Second-order perturbation theory made rigorous: a lower bound on the ²D energy of V¹⁸⁺

In V¹⁸⁺, N = 5 electrons move around a fixed nucleus of charge Z = 23. In atomic units their nonrelativistic Hamiltonian is H = Σ h_i + Σ 1/r_ij, with h = −½∇² − Z/r and the second sum over the 10 pairs. We bound E, the lowest energy with total spin S = 1/2, orbital angular momentum L = 2 and even parity, in the continuum and not just in a basis set. H conserves those and the z components of S and L, so we fix them all. States and levels of H always mean those of this sector. Working is shown rounded, but the final bounds have been verified in interval arithmetic from the exact integrals. Bounds on E are rounded outwards, and the windows between them come from the printed numbers. Some other working uses unrounded values, so its last digits may not match, and a number printed as zero may only be small.

Shells and pairs
The levels of h are −Z²/2n², which is −264.5 for the K shell (1s) and −66.125 for the L shell (2s and 2p). Call everything orthogonal to them external, or X. There h ≥ −Z²/18 = −29.4. The lowest occupation of the shells is K²L³, with a one-electron energy of −(11/8)Z² = −727.375. Its only ²D term comes from the configuration 1s² 2s 2p². Call it Φ. Here are the hydrogenic pair states ψ, with the mean number of pairs that Φ has in each. The last column is the squared norm of the part of ψ/r₁₂ in which both electrons are external.
pair | number | ⟨r₁₂⟩ | ⟨1/r₁₂⟩ | both external
1s² ¹S | 1 | 0.09511 | 14.38 | 101
1s2s ¹S | 1/2 | 0.2683 | 5.332 | 19.2
1s2s ³S | 3/2 | 0.2722 | 4.322 | 0.523
1s2p ¹P° | 1 | 0.2221 | 5.977 | 9.99
1s2p ³P° | 3 | 0.2340 | 5.192 | 2.32
2s² ¹S | 0 | 0.3680 | 3.459 | –
2s2p ¹P° | 1/2 | 0.2925 | 4.402 | 6.79
2s2p ³P° | 3/2 | 0.3872 | 3.055 | 0.842
2p² ¹S | 0 | 0.2970 | 4.986 | –
2p² ³P | 0 | 0.3139 | 3.773 | –
2p² ¹D | 1 | 0.3071 | 4.259 | 6.79
The pairs 2s² ¹S and 2p² ¹S have the same symmetry. The element between them is 0.08207 for r₁₂.

The upper bound
Summed over the pairs, the repulsion is 14.38 + (1/2)·5.332 + (3/2)·4.322 + 5.977 + 3·5.192 + (1/2)·4.402 + (3/2)·3.055 + 4.259 = 56.1, so the hydrogenic state has the energy −671.3. With Z − q in place of Z in its orbitals, it has −(11/8)(Z² − q²) + 2.440(Z − q). That is least at q = 0.887, and gives E ≤ −672.3. Hydrogenic orbitals with the separate charges 22.6 for 1s, 21.6 for 2s and 20.7 for 2p, made orthogonal in order of n, give E ≤ −673.1.

Floors under the other states
Bazley's inequality says that 1/r₁₂ ≥ Π(Π r₁₂ Π)⁻¹Π for any projector Π on pair states. For each pair we may choose Π according to where the other electrons are, since that commutes with everything that acts on the pair. Take Π to project on the KK, KL or LL pair states, whichever makes the number of K electrons 2. The resulting Hamiltonian conserves the occupation of the shells. With two K electrons, each pair within the K and L shells keeps a repulsion of 1/⟨r₁₂⟩. The exception is 2s² ¹S with 2p² ¹S, whose 2 × 2 matrix has to be inverted. That gives them 2.896 and 3.588, with −0.8000 between them. All other pairs keep nothing.

In K²L²X, the K and L electrons must have spin 0 or 1. Of such terms, 1s² 2s² with 1s² 2p² ¹S keeps the least repulsion, 10.51 + 3.727 + 3·3.673 + 2.896 = 28.2 in 1s² 2s², likewise 31.4 in 1s² 2p², and −0.8 between them. The lower eigenvalue of that matrix is 28.0. In the same way, each other occupation that occurs in the sector has a floor under its energy.
occupation | one-electron energy ≥ | lowest term | repulsion kept | floor
K²L²X | −690.6 | 1s² 2s² with 1s² 2p² ¹S | 28.0 | −662.7
K²LX² | −653.9 | 1s² 2s ²S | 17.9 | −636.0
KL⁴ | −529.0 | – | 0 | −529.0
KL³X | −492.3 | – | 0 | −492.3
KL²X² | −455.5 | – | 0 | −455.5
L⁵ | −330.6 | – | 0 | −330.6
L⁴X | −293.9 | – | 0 | −293.9
L³X² | −257.2 | – | 0 | −257.2
Of the remaining occupations that symmetry doesn't rule out, K²X³ has the lowest floor, −606.7.
Φ itself keeps a repulsion of 44.1, for an energy of −683.3. So far, then, E ≥ −683.4.

Treating Φ exactly
We needn't give up any repulsion in Φ. Let μ = ⟨Φ|H|Φ⟩ = −671.3, and let R = (H − μ)Φ be the residual. Divide the states orthogonal to Φ into parts, such that H is at least the operator that equals μ + g_c on part c, and let w_c be the squared norm of R in that part. For a state aΦ + Σ χ_c, completing the square in each χ_c gives
⟨H − μ + x⟩ ≥ x|a|² + Σ [2 Re(a⟨χ_c|R⟩) + (x + g_c)|χ_c|²] ≥ [x − Σ w_c/(x + g_c)]|a|².
So E ≥ μ − x whenever every x + g_c is positive and x ≥ Σ w_c/(x + g_c). This is the Feshbach–Schur, or Löwdin, bound. Each gap g_c is a floor less μ.

Since Φ is an eigenstate of Σ h_i, R is just the part of (Σ 1/r_ij)Φ that is orthogonal to Φ. Its weight in KL²X² is (1/2)·19.2 + (3/2)·0.523 + 9.99 + 3·2.32 = 27.3. Its weight in K²L²X can be estimated from the spherical mean Y(r) of the potential that an outer electron feels from the others. The external part of Y times its orbital has a squared norm of ⟨Y²⟩ less the part within K and L, which is 363.7 − 313.1 = 50.6 for 2s and 410.5 − 363.9 = 46.6 for 2p. That adds up to 144 over the outer electrons, and with exchange and the other moves it is 117. Its whole squared norm is the variance σ² = 312, and the lowest gap is g = 8.6. Temple's inequality would give x = σ²/g = 36.4. Our inequality with a single part needs x(x + 8.6) = 312, or x = 13.9. But not all of R lies at the lowest floor. With one part for each occupation, x = 8.0:
part | weight w | gap g | w/(x + g)
K²L²X | 117 | 8.6 | 7.1
K²LX² | 11.4 | 35.2 | 0.3
KL⁴ | 8.75 | 142.3 | 0.1
KL³X | 42.1 | 179.0 | 0.2
KL²X² | 27.3 | 215.7 | 0.1
L⁵ | 0.154 | 340.6 | 0.0
L⁴X | 3.98 | 377.4 | 0.0
L³X² | 101 | 414.1 | 0.2

Step 1
We can divide a part further by the hydrogenic shell n of its external electrons, counting the continuum as n = ∞. Beyond shell n, each has h ≥ −Z²/2(n + 1)². At each step we try separating the next shell wherever we can, as far as n = 4 for one external electron and n = 3 for two.

Fixing the angular momentum l of a lone external electron fixes the parity of the others and limits their L, which can rule out their lowest term. In each part of K²L²X that isn't yet divided by l, we try separating the l with the most weight among those that would raise the floor.

The Hamiltonian H′ behind the floors discards D = H − H′ ≥ 0, whose mean in Φ is Δ = 56.1 − 44.1 = 12.1. With P = |Φ⟩⟨Φ|, our bound amounts to dropping (1 − P)D(1 − P). If we drop (1 − τP)D(1 − τP) instead, R is multiplied by τ, and Φ loses (1 − τ)²Δ. Writing s = Σ w_c/(x + g_c), the condition becomes x ≥ (1 − τ)²Δ + τ²s, which at the best τ is x ≥ sΔ/(s + Δ).

Of the seven divisions that we try, we list the best two.
try | x falls by
separate n = 3 in K²L²X | 1.7
separate l = 1 in K²L²X | 0.2
use the discarded repulsion | 2.7
So we use the discarded repulsion. Then x = 5.3, with s = 9.4.

Step 2
Of the seven divisions that we try, we list the best three.
try | x falls by
separate n = 3 in K²L²X | 0.9
separate l = 1 in K²L²X | 0.1
separate n = 3 in K²LX² | 0.0
So we separate n = 3 in K²L²X. Then x = 4.4, with:
part | weight w | gap g | w/(x + g)
K²L²X with n = 3 for X | 36.4 | 8.6 | 2.8
K²L²X with n ≥ 4 for X | 81.0 | 21.4 | 3.1

Step 3
The floors don't need any repulsion in Φ. So where Π would put a pair's electron back in the L shell to make K²L³, we can instead project on pairs with that electron in shell n = 3. The largest eigenvalue of r₁₂ is under 13.62/Z with a K partner and 16.81/Z with an L partner, so that shell's floor in K²L²X rises by 23(2/13.62 + 2/16.81) = 6.1. But Φ then keeps only its KK repulsion, so Δ grows to 45.6.

Of the eight divisions that we try, we list the best three.
try | x falls by
separate l = 1 in K²L²X with n = 3 for X | 0.1
separate n = 4 in K²L²X | 0.2
separate n = 3 in K²LX² | 0.0
let the n = 3 electron of K²L²X feel the repulsion | −0.8
We keep a try only if it lowers x by at least 0.2, before rounding. Here none does, so we stop.

The proof
Take x = 4.4. The lowest gap of any state is 8.6, so every x + g_c is positive, and Σ w_c/(x + g_c) = 36.378/12.989 + 81.027/25.847 + 11.450/39.641 + 8.7511/146.66 + 42.065/183.39 + 27.347/220.13 + 0.15415/345.03 + 3.9792/381.77 + 101.35/418.50 = 6.89. With Δ = 12.07, that makes sΔ/(s + Δ) = 4.39 ≤ x. So E ≥ μ − 4.4, with μ ≥ −671.3.

Result
−675.7 ≤ E ≤ −673.1. The window of 2.6 is 4.6% of the hydrogenic state's repulsion, where Bazley's inequality alone left 10.3.